A bulk donor with Rashba coupling, in an in-plane Zeeman field

In effective atomic units, H = ½p² + 0.4(σ_xp_y − σ_yp_x) − ½σ_x − 1/r, with Pauli matrices σ. Enclose E, the lowest level with odd parity under x → −x combined with σ_x and even parity in z, in the 3D continuum.

Bounds are rounded outwards (lower ones down, upper ones up), and each ε up to which W ≥ 0 is proved is rounded down. Gaps and percentages come from the printed numbers.

Without the attraction, H₀ has the lowest band ½p² − √((0.4p_y − 0.5)² + (0.4p_x)²). At its minimum the spin lies along the field, and the energy is E₀ = −0.4²/2 − 0.5 = −0.58. Below, a label (m, spin) stands for its normalized projection on the mirror sector, so that m = 0 with ↑ has the spinor (|↑⟩ − |↓⟩)/√2.

Absorbing the coupling into a matrix gauge field costs at most (0.16 + 0.16)/2, so the diamagnetic inequality gives E ≥ −0.5 − 0.16 − 0.5 = −1.16. Giving 0.355p² to the attraction puts its lowest level in this sector, n = 1, at −0.5/0.71. Then the band of H₀ − 0.355p² starts at −0.4²/0.58 − 0.5 = −45/58. Together, E ≥ −1.4801. From above, the trial function e^(−λr) with nℓ, m, spin = 1s, 0, ↑ has ⟨H⟩ = 0.5λ² − λ + 0.5, and λ = 1 gives E ≤ 0.

To prove E ≥ ε, show that H − ε has no negative eigenvalue. For a share t of the kinetic energy, write H − ε = [t(p² + λ²)/2 − 1/r] + W. The bracket is diagonal in the Sturmians, which are Coulomb functions with the common exponent λ and ⟨1/r⟩ = 1. Its entries are tλn − 1, with n = radial nodes + ℓ + 1, so only the first few are negative. If W ≥ 0, then W ≥ WP(PWP)⁻¹PW for any projector P (Aronszajn), and with P on a few Sturmians that leaves a finite matrix. For one function φ, with w = ⟨s, Wφ⟩ on each Sturmian s, the determinant changes sign, so that one negative eigenvalue is lifted, if ⟨φ, Wφ⟩ + Σw²/(tλn − 1) < 0. Sturmians left out of a table have w = 0.

Take t = 0.54, λ = 1.1 and ε = −1.01. Then the band of H₀ − 0.27p² starts at −0.4²/0.92 − 0.5 = −31/46. That is at least ε + tλ²/2 = −0.6833, so W ≥ 0. For the single Sturmian φ with nℓ, m, spin = 1s, 0, ↑,
  Wφ = [0.506/r + 0.405 + 0.4(σ_xp_y − σ_yp_x) − ½σ_x]φ.
The table has each operator's element between s and φ at λ = 1. By scaling, w is their sum with the weights 0.405/1.1 ≈ 0.36818, 0.4 and −0.5/1.1 ≈ −0.45455, plus 0.506 for s = φ.
s (nℓ, m, spin) | overlap | σ_xp_y − σ_yp_x | σ_x | w | tλn − 1 | w²/(tλn − 1)
1s, 0, ↑ | 1 | 0 | −1 | 1.329 | −0.406 | −4.350
2s, 0, ↑ | −√2/2 | 0 | √2/2 | −0.5818 | 0.188 | 1.800
2p, 1, ↓ | 0 | −1 | 0 | −0.4000 | 0.188 | 0.8511
The last column and ⟨φ, Wφ⟩ = 1.329 add up to −0.37 < 0. That lifts the bracket's only negative entry, so E ≥ −1.01.

Now P takes all Sturmians with n ≤ N. The upper bound is Rayleigh–Ritz's in the same shells, with its own λ, and both are checked in interval arithmetic.
N | functions | λ | t | lower | upper | gap/binding | seconds, given λ
1 | 1 | 1.1 | 0.54 | −1.01 | 0.00 | 6.6 | 0.009
2 | 4 | 0.9 | 0.46 | −0.84 | −0.649 | 1.3 | 0.009
3 | 10 | 0.8 | 0.41 | −0.768 | −0.712 | 0.37 | 0.009
5 | 35 | 0.8 | 0.347 | −0.7338 | −0.73161 | 0.014 | 0.02
7 | 84 | 0.8 | 0.34 | −0.732517 | −0.732462 | 3.6e-4 | 0.02
10 | 220 | 0.8 | 0.34 | −0.732489780 | −0.732489620 | 1.0e-6 | 0.06
14 | 560 | 0.8 | 0.34 | −0.732489710669 | −0.732489710616 | 3.5e-10 | 0.4
The binding energy obeys 0.152489710616 ≤ E₀ − E ≤ 0.152489710669, and relative gaps use its lower end. The earlier lower bounds fall short of the best upper one by 280% (diamagnetic inequality), 490% (shared kinetic energy) and 182% (one-function projection).

Perturbation theory from −1/2 adds 0.5 at first order, and −0.16 (ℓ = 1) at second order. Its total, −0.160, is above the best upper bound by 375% of the binding energy.

Keeping only the lowest angular momenta, at N = 7 and the same λ, with t searched afresh:
max ℓ | its weight in ψ at N = 14 (uncertified) | lower | upper
0 | 0.0266 | −0.97 | 0.00
1 | 0.5771 | −0.833 | −0.650
2 | 0.3018 | −0.764 | −0.715
3 | 0.0775 | −0.7391 | −0.7292
4 | 0.0145 | −0.7335 | −0.73193

At N = 7 and λ = 0.8, a small t leaves more Sturmians with tλn < 1, and a large t makes W ≥ 0 fail sooner:
t | 1/(tλ) | W ≥ 0 is proved up to ε = | lower
0.03 | 41.7 | −0.5921 | none found
0.09 | 13.9 | −0.6168 | none found
0.2 | 6.25 | −0.6640 | −0.73277
0.34 | 3.68 | −0.7301 | −0.732517
0.67 | 1.87 | −0.9569 | −0.957

The best Ritz function's moments (uncertified), with the first trial's in brackets, are ⟨1/r⟩ ≈ 0.324 (1.00), ⟨r⟩ ≈ 4.04 (1.50), ⟨σ_xp_y − σ_yp_x⟩ ≈ −0.526 (0) and ⟨σ_x⟩ ≈ 0.930 (−1.00).

Other levels, bounded the same way:
sector | level | lower | upper | level − E ≥ | ≤
even mirror parity, even in z | 1 | −1.10660 | −1.10659 | −0.37412 | −0.37410
even mirror parity, odd in z | 1 | −0.71115 | −0.71114 | 0.02133 | 0.02135
odd mirror parity, odd in z | 1 | −0.64240 | −0.64238 | 0.09008 | 0.09011

The sector's lowest level of H + gσ_x is concave in g, and its slope is the mean ⟨σ_x⟩. So the chords between lower bounds at ±g and E ≤ −0.732489710616 enclose that mean.
g | lower at g | lower at −g | mean ≥ | ≤
0.1 | −0.642192161942 | −0.826992815315 | 0.902 | 0.946
0.01 | −0.723209009766 | −0.741808987945 | 0.9280 | 0.9320
0.002 | −0.730630377117 | −0.734350586033 | 0.92966 | 0.93044